Blume–Capel model on the stretched triangular lattice, with J₁, J₂, h and D

The infinite stretched triangular lattice consists of the integer points (x, y) with x + y even, with metric R² = x² + 5y². Each site has a spin S = 0 or ±1, and H = Σ J SᵢSⱼ + Σ D Sᵢ² − Σ h Sᵢ, counting each pair once, with couplings labelled by symmetry class.

class | R² | example | pairs per site
1 | 4 | (0,0) to (2,0) | 1
2 | 6 | (0,0) to (1,1) | 2

Bound the ground-state energy per site, E₀, for (J₁, J₂, h, D) = (3, 3, 17, 4), (1, 1, 2, 1), (3, −2, 1, 3) and (5, 1, 9, 3).

With spatial averages M = ⟨S⟩, Q = ⟨S²⟩ and C = ⟨SᵢSⱼ⟩, the energy per site is E = J₁C₁ + 2J₂C₂ − hM + DQ. An inequality that holds in every state of a small cluster can be averaged over all the cluster's symmetry images. That makes it a linear constraint on these moments in any configuration, periodic or not. Below, a, b, c, … are the values on a cluster's sites, in order, and brackets give the classes of their pairs. Each step adds a constraint that the last optimum violates, and minimizes E again. The steps were picked from a wider search, with the final certificate known.

For (3, 3, 17, 4), E = −17M + 4Q + 3C₁ + 6C₂. Term by term, E ≥ −26 at the moments (M, Q, C₁, C₂) = (1, 0, −1, −1).
On the site a (0,0), the integer N = a has ⟨N⟩ = M and ⟨N²⟩ = Q, so N(N−1) ≥ 0 gives L₁ = −M + Q ≥ 0. It was −1 at the last optimum; now linear programming gives E ≥ −22 at (1, 1, −1, −1).
On (0,0), (1,1) [in class 2], (a+b−1)(a+b−2) ≥ 0 gives L₂ = 1 − 3M + Q + C₂ ≥ 0. It was −2; now E ≥ −32/3 at (1/3, 1, −1, −1).
On the sites of L₂, (a+b)(a+b−1) ≥ 0 gives L₃ = −M + Q + C₂ ≥ 0. It was −1/3; now E ≥ −21/2 at (1/2, 1, −1, −1/2).
On (0,0), (2,0) [in class 1], (a+b−1)(a+b−2) ≥ 0 gives L₄ = 1 − 3M + Q + C₁ ≥ 0. It was −1/2; now E ≥ −9 at (1/2, 1, −1/2, −1/2).
On the sites of L₂, −a − b + ab ≥ −1 in all 3² states, so L₅ = 1 − 2M + C₂ ≥ 0. It was −1/2; now E ≥ −29/4 at (1/4, 3/4, −1, −1/2).
On the sites of L₄, −a − b + ab ≥ −1 in all 3² states, so L₆ = 1 − 2M + C₁ ≥ 0. It was −1/2; now E ≥ −13/2 at (1/2, 1/2, 0, 0).
On the triangle a (0,0), b (2,0), c (1,1) [ab in class 1; ac, bc in 2], (a+b+c−1)(a+b+c−2) ≥ 0 gives L₇ = 2 − 9M + 3Q + 2C₁ + 4C₂ ≥ 0. It was −1; now E ≥ −17/3 at (2/3, 2/3, 1/3, 1/3).
The certificate is E + 17/3 = (3/2)L₁ + (8/3)L₅ + (4/3)L₆ + (5/6)L₇, in which no term is negative. From above, a search of periodic cells suggests S = 0 where x ≡ 0 mod 3; otherwise S = +1 (3-site cell). Per cell SᵢSⱼ sums to 1 over 3 and 2 over 6 pairs, which matches the optimum, so E₀ = −17/3.
Relative to the ordering energy (a uniformly random configuration’s energy minus this one’s), 8/3 + 17/3 = 25/3, the gap went 244%, 196%, 60%, 58%, 40%, 19%, 10%, 0, and dropping one constraint reopens it to 4.0% (L₅) or 10% (L₇). Dropping just L₁ or L₆ costs nothing. For general couplings the multipliers are (h + D − 2J₁ − 4J₂)/2 on L₁, (2h − 4J₁ − 2J₂ − 2D)/3 on L₅, (J₁ − 4J₂ + h − D)/3 on L₆ and (2J₁ + 4J₂ − h + D)/6 on L₇. Varying h alone, the proof holds for 14 ≤ h ≤ 22. Below 14 the structure is beaten by S = −1 where x ≡ 0 mod 3; otherwise S = +1 (3-site cell), with moments (1/3, 1, −1/3, −1/3). Above 22 it is beaten by S = +1 everywhere, with moments (1, 1, 1, 1).

For (1, 1, 2, 1), E = −2M + Q + C₁ + 2C₂. With L₁ to L₇, E ≥ −11/6 at (−1/6, 5/6, −1, −1).
On the sites of L₇, (a+b+c)(a+b+c−1) ≥ 0 gives L₈ = −3M + 3Q + 2C₁ + 4C₂ ≥ 0. It was −3; now E ≥ −2/3 at (1/3, 1, −1/3, −1/3).
The certificate is E + 2/3 = (2/9)L₅ + (1/9)L₆ + (4/9)L₈ + (1/3)(1 − Q). Take S = −1 where x ≡ 0 mod 3; otherwise S = +1 (3-site cell). Per cell SᵢSⱼ sums to −1 over 3 and −2 over 6 pairs, which matches the optimum, so E₀ = −2/3.
Relative to the ordering energy, 2/3 + 2/3 = 4/3, the gap went 88%, 0, and dropping one constraint reopens it to 88% (L₈). Dropping just L₅ or L₆ costs nothing. The simpler choice of S = −1 where x − y ≡ 0 mod 4; otherwise S = +1 (2-site cell) has moments (0, 1, −1, 0), so the certificate's nonzero terms are L₅ = 1 and L₈ = 1, and it lies (2/9)·1 + (4/9)·1 = 2/3 above the lower bound.

For (3, −2, 1, 3), E = −M + 3Q + 3C₁ − 4C₂. With L₁ to L₈, E ≥ −7 at (0, 0, −1, 1).
On the sites of L₄, (a+b)(a+b−1) ≥ 0 gives L₉ = −M + Q + C₁ ≥ 0. It was −1; now E ≥ −6 at (−1, 0, −1, 1).
On the sites of L₄, (a+b)(a+b+1) ≥ 0 gives L₁₀ = M + Q + C₁ ≥ 0. It was −2; now E ≥ −4 at (0, 0, 0, 1).
On the sites of L₇, a² + b² + 2ab − ac − bc ≥ 0 in all 3³ states, so L₁₁ = Q + C₁ − C₂ ≥ 0. It was −1; now E ≥ −5/3 at (2/3, 2/3, 1/3, 1).
On the parallelogram a (0,0), b (2,0), c (−1,1), d (1,1), add these lines, whose means follow the arrows:
  −(b + c) → −2M
  a² + b² + c² + d² → 4Q
  2(ab + cd) → 4C₁
  −2(ac + bd) − 3ad → −7C₂
Over 3⁴ states the least sum is −1, so L₁₂ = 1 − 2M + 4Q + 4C₁ − 7C₂ ≥ 0. It was −10/3; now E ≥ −2/5 at (1/5, 1/5, 0, 1/5).
The certificate is E + 2/5 = (1/5)L₉ + (6/5)L₁₁ + (2/5)L₁₂. Take S = −1 where x ≡ 0 mod 5; S = +1 for 2, 3; otherwise S = 0 (5-site cell). Per cell SᵢSⱼ sums to −2 over 5 and 2 over 10 pairs, and the moments are (1/5, 3/5, −2/5, 1/5), so E₀ = −2/5.
Relative to the ordering energy, 2 + 2/5 = 12/5, the gap went 275%, 233%, 150%, 53%, 0, and dropping one constraint reopens it to 2.0% (L₉), 7.1% (L₁₁) or 53% (L₁₂). The simpler choice of S = −1 where x − y ≡ 0 mod 4; otherwise S = +1 (2-site cell) has moments (0, 1, −1, 0), so the certificate's nonzero term is L₁₂ = 1, and it lies (2/5)·1 = 2/5 above the lower bound.

For (5, 1, 9, 3), E = −9M + 3Q + 5C₁ + 2C₂. With L₁ to L₁₂, E ≥ −17/6 at (1/3, 2/3, −1/3, −1/12).
On a (−4,0), b (−2,0), c (0,0), d (2,0), e (4,0), f (−3,1), g (−1,1), k (1,1), l (3,1), add:
  −3(f + l) − 4(a + e + g + k) − 7(b + c + d) → −43M
  3(b² + c² + d²) + 2(a² + e² + g² + k²) + f² + l² → 19Q
  4(ab + bc + cd + de) + 2(fg + gk + kl) → 22C₁
  2(af + bf + bg + cg + ck + dk + dl + el) → 16C₂
Over 3⁹ states the least sum is −8, so L₁₃ = 8 − 43M + 19Q + 22C₁ + 16C₂ ≥ 0. It was −7/3; now E ≥ −13/5 at (1/10, 9/10, −4/5, −1/5).
On a cluster of 9 sites, optimized weights (not listed), checked on all 3⁹ states, give L₁₄ = 6 − 24M + 9Q + 13C₁ + 8C₂ ≥ 0. It was −3/10; now E ≥ −41/16 at (1/4, 3/4, −1/2, −1/32).
The certificate is E + 41/16 = (21/16)L₆ + (11/16)L₉ + (1/16)L₁₃ + (1/8)L₁₄. Take S = +1 where x − y ≡ 0 mod 4; otherwise S = 0 (2-site cell). Per cell SᵢSⱼ sums to 0 over 2 and 1 over 4 pairs, and the moments are (1/2, 1/2, 0, 1/4), so −41/16 ≤ E₀ ≤ −5/2. The gap, (1/8)·(1/2) = 1/16, comes from L₁₄ = 1/2. The search did not close it.
Relative to the ordering energy, 2 + 5/2 = 9/2, the gap went 7.4%, 2.2%, 1.4%, and dropping one constraint widens it to 12% (L₆), 3.4% (L₉), 2.5% (L₁₃) or 2.2% (L₁₄). The simpler choice of S = +1 everywhere has moments (1, 1, 1, 1), so the certificate's nonzero terms are L₉ = 1, L₁₃ = 22 and L₁₄ = 12, and it lies (11/16)·1 + (1/16)·22 + (1/8)·12 = 57/16 above the lower bound.

The searches whose results were kept took 1 s.